Six strictly correlated electrons in a row of three model atoms

On a continuous line, the density ρ is a sum of normalized peaks, with weights 1.5 for exp(−|x|), 3 for exp(−|x − 2|) and 1.5 for exp(−2|x − 7|). Pairs at distance d repel with w = 1/d − 1/√(d² + 16). V is the least mean repulsion of any plan, a joint distribution of the six positions with density ρ.

Bounds on the repulsion are rounded outwards (lower ones down, upper ones up). Gaps come from the printed numbers.

Let N(x) be the mean number to the left of x. For falling, convex w, Seidl's plan is optimal (Colombo, De Pascale and Di Marino): draw t uniformly from (0, 1), and put the electrons where N(x) = t, t + 1, t + 2, t + 3, t + 4 and t + 5. It keeps the count in every interval as steady as whole numbers allow. Here the electrons' territories meet at x = 0.05, 1.26, 2.07, 3.16 and 6.81.

To bound its energy, cut t into K equal slices. Since w is convex, a pair's mean repulsion in a slice is at least w at its mean distance (Jensen), and at most the chord of w there, drawn across all distances that the positions' ranges allow (w at the least, if they are unbounded). For K = 5, with the chords from unrounded positions:
t | ranges of the positions | mean positions | repulsion ≥ | ≤
0 to 0.2 | −∞ to −1.56, 0.05 to 0.28, 1.26 to 1.46, 2.07 to 2.21, 3.16 to 3.67, 6.81 to 6.97 | −2.561, 0.162, 1.361, 2.135, 3.396, 6.896 | 3.38 | 3.94
0.2 to 0.4 | −1.56 to −0.87, 0.28 to 0.53, 1.46 to 1.64, 2.21 to 2.38, 3.67 to 4.70, 6.97 to 7.12 | −1.18, 0.40, 1.55, 2.29, 4.11, 7.04 | 3.58 | 3.89
0.4 to 0.6 | −0.87 to −0.46, 0.53 to 0.78, 1.64 to 1.80, 2.38 to 2.58, 4.70 to 6.11, 7.12 to 7.32 | −0.65, 0.65, 1.72, 2.47, 5.51, 7.21 | 3.72 | 4.10
0.6 to 0.8 | −0.46 to −0.18, 0.78 to 1.03, 1.80 to 1.94, 2.58 to 2.83, 6.11 to 6.57, 7.32 to 7.67 | −0.31, 0.91, 1.87, 2.70, 6.37, 7.48 | 4.02 | 4.33
0.8 to 1 | −0.18 to 0.05, 1.03 to 1.26, 1.94 to 2.07, 2.83 to 3.16, 6.57 to 6.81, 7.67 to ∞ | −0.059, 1.145, 2.001, 2.986, 6.699, 8.189 | 3.72 | 4.40

Averaging over the slices, with the last upper bound standing for V in gap/V:
K | V ≥ | V ≤ | gap/V | time
1 | 3.36 | no bound | – | 0.02 s
2 | 3.60 | 6.59 | 80% | 0.02 s
5 | 3.684 | 4.132 | 12% | 0.06 s
20 | 3.720 | 3.754 | 0.91% | 0.2 s
100 | 3.72327 | 3.72536 | 0.056% | 0.7 s
500 | 3.723522 | 3.723691 | 0.0045% | 4 s

The dual certificate is the Kantorovich potential u, whose slope at x is the leftward force from the other electrons when one is at x. With u(−∞) = 0, uncertified and from unrounded positions:
x | ρ | N(x) | the others | u′ | u
−4 | 0.017 | 0.017 | 0.1, 1.3, 2.1, 3.2, 6.8 | 0.08 | 0.16
−3 | 0.047 | 0.047 | 0.1, 1.3, 2.1, 3.3, 6.9 | 0.14 | 0.27
−2 | 0.13 | 0.129 | 0.2, 1.4, 2.2, 3.5, 6.9 | 0.30 | 0.48
−1 | 0.35 | 0.351 | 0.5, 1.6, 2.3, 4.3, 7.1 | 0.66 | 0.94
0 | 0.95 | 0.953 | 1.2, 2.0, 3.1, 6.8, 8.4 | 0.98 | 1.80
1 | 0.83 | 1.776 | −0.2, 1.9, 2.8, 6.5, 7.6 | 0.81 | 2.52
2 | 1.6 | 2.899 | −0.1, 1.1, 3.0, 6.7, 8.0 | −0.50 | 3.35
3 | 0.59 | 3.911 | 0.0, 1.2, 2.0, 6.7, 8.1 | −1.29 | 1.73
4 | 0.22 | 4.285 | −1.2, 0.4, 1.5, 2.3, 7.0 | −0.44 | 0.93
5 | 0.11 | 4.434 | −0.8, 0.6, 1.7, 2.4, 7.1 | −0.04 | 0.70
6 | 0.23 | 4.572 | −0.5, 0.7, 1.8, 2.5, 7.3 | 0.46 | 0.87
7 | 1.5 | 5.239 | −1.4, 0.3, 1.5, 2.2, 3.8 | −0.13 | 1.33
8 | 0.21 | 5.895 | −0.1, 1.1, 2.0, 3.0, 6.7 | −0.62 | 0.68
9 | 0.029 | 5.985 | 0.0, 1.2, 2.1, 3.1, 6.8 | −0.21 | 0.31

Moving the peaks, with their shapes fixed (K = 200):
centres | V ≥ | V ≤
0, 1, 3.5 | 6.06078 | 6.06164
0, 1.5, 5.25 | 4.56807 | 4.56885
0, 3, 10.5 | 2.79921 | 2.79984
0, 4, 14 | 2.33875 | 2.33941